Lowest level of a nonomino with free, repulsive and attractive walls

· · A ·
· B C D
E F G H
I · · ·

In the union of these 9 unit squares, a particle has the energy ∫|∇ψ|² + ∮αψ², so that ∂ψ/∂n + αψ = 0 on the boundary. Here α = −1 along the left of A and the right of DH; α = 3 along the left of EI, the bottom of I and the left of B; and α = 0 (free, or Neumann) on every other wall. Bound the lowest eigenvalue λ, in the continuum, and decide its sign. Where is the coarse lower bound's slack?

Bounds are rounded outwards (lower ones down, upper ones up). Gaps come from the printed numbers.

A constant ψ gives λ ≤ (3×4 − 1×3)/9 = 1. Along a straight run of squares, the energy per unit probability is at least the lowest level of an interval with the same length and end coefficients.

direction | runs | length | α at the ends | level ≥
along x | A | 1 | −1, 0 | −1.440
along x | BCD | 3 | −1, 3 | −0.995
along x | EFGH | 4 | −1, 3 | −1.000
along x | I | 1 | 0, 3 | 1.421
along y | ACG | 3 | 0, 0 | 0
along y | BF, DH | 2 | 0, 0 | 0
along y | EI | 2 | 0, 3 | 0.455

No square's two runs are cheaper than A's, so slicing gives λ ≥ −1.44.

From above, try a piecewise bilinear ψ with these corner values:

 ·  ·  7  3  ·
 ·  0  3  5 16
 0  1  2  6 16
 0  0  2  6 16
 0  0  ·  ·  ·

Summed over A to I, ∫|∇ψ|² = (48 + 28 + 58 + 664 + 4 + 16 + 96 + 600 + 0)/6 = 757/3 and ∫ψ² = (744 + 94 + 604 + 4492 + 4 + 64 + 624 + 4656 + 0)/36 = 5641/18. The integral of ψ² is 1615/3 where α = −1 and 1/3 where α = 3. So λ ≤ −5130/5641 ≤ −0.9094.

Hersch's method gives each shared edge its own number p, and adds p∫ψ² over that edge to the energy on one side and −p∫ψ² on the other, which changes nothing in total. Each square then separates into intervals with these Robin coefficients at their ends (α at walls), and λ is at least the lowest square's level. The table gives each interval's two coefficients and its ground state, with rounded constants and coordinates measured within the square, and adds up the exact levels, each rounded down.

square | x ends: ground state | y ends: ground state | level ≥
A | (−1, 0): cosh(1.20(1−x)) | (0.47, 0): cos(0.636(1−y)) | −1.440 + 0.404 = −1.036
B | (3, −1.19): sinh(1.06x + 0.37) | (0.1, 0): cos(0.311(1−y)) | −1.127 + 0.096 = −1.031
C | (1.19, −0.81): sinh(0.721x + 0.70) | (0.05, −0.47): cosh(0.716y + 0.070) | −0.521 − 0.513 = −1.034
D | (0.81, −1): cosh(1.03x + 1.1) | (0.03, 0): cos(0.172(1−y)) | −1.063 + 0.029 = −1.034
E | (3, −1.49): sinh(1.43x + 0.52) | (1.61, 0): cos(1.01(1−y)) | −2.048 + 1.020 = −1.028
F | (1.49, −1.02): sinh(0.956x + 0.76) | (0, −0.1): cosh(0.322y) | −0.915 − 0.104 = −1.019
G | (1.02, −0.99): sinh(0.985x + 2.0) | (0, −0.05): cosh(0.225y) | −0.971 − 0.051 = −1.022
H | (0.99, −1): cosh(1.00x + 2.6) | (0, −0.03): cosh(0.174y) | −1.004 − 0.031 = −1.035
I | (3, 0): cos(1.19(1−x)) | (3, −1.61): sinh(1.57y + 0.58) | 1.421 − 2.455 = −1.034

Hence λ ≥ −1.036, set by A. Subdividing tightens this. Each row below uses the optimal p on its grid for the lower bound, and Rayleigh–Ritz with piecewise biquadratic functions for the upper one. The best trial state's kinetic energy is 0.949. Graded parts grow as 1:3:5:… from both ends.

parts per side | numbers p | functions | lower | upper | gap/kinetic energy | time
1 | 10 | 53 | −1.033 | −0.996 | 3.9% | 10 ms
2 equal | 56 | 177 | −1.013 | −1.000 | 1.4% | 20 ms
4 graded | 256 | 641 | −1.0057 | −1.0022 | 0.37% | 40 ms
8 graded | 1088 | 2433 | −1.00341 | −1.00251 | 0.095% | 0.1 s
16 graded | 4480 | 9473 | −1.00279 | −1.00255 | 0.025% | 0.6 s

The attraction pulls λ below zero, which the bilinear trial state is the first to prove.

With undivided squares, the best p makes all 9 levels equal, and their Lagrange multipliers act as probabilities. On the best trial state the 9 inequalities have a total slack of −1.00255 − (−1.033) ≈ 0.030. The shares, uncertified, are:

square | multiplier | trial probability | slack
H | 36.8% | 39.1% | 0.5%
D | 38.3% | 38.8% | 6.3%
A | 12.1% | 9.1% | 53.0%
C | 6.4% | 6.0% | 34.9%
G | 5.0% | 5.4% | 0.1%
B | 0.7% | 0.9% | 4.7%
F | 0.6% | 0.7% | 0.2%
the other two together | 0.1% | <0.1% | 0.3%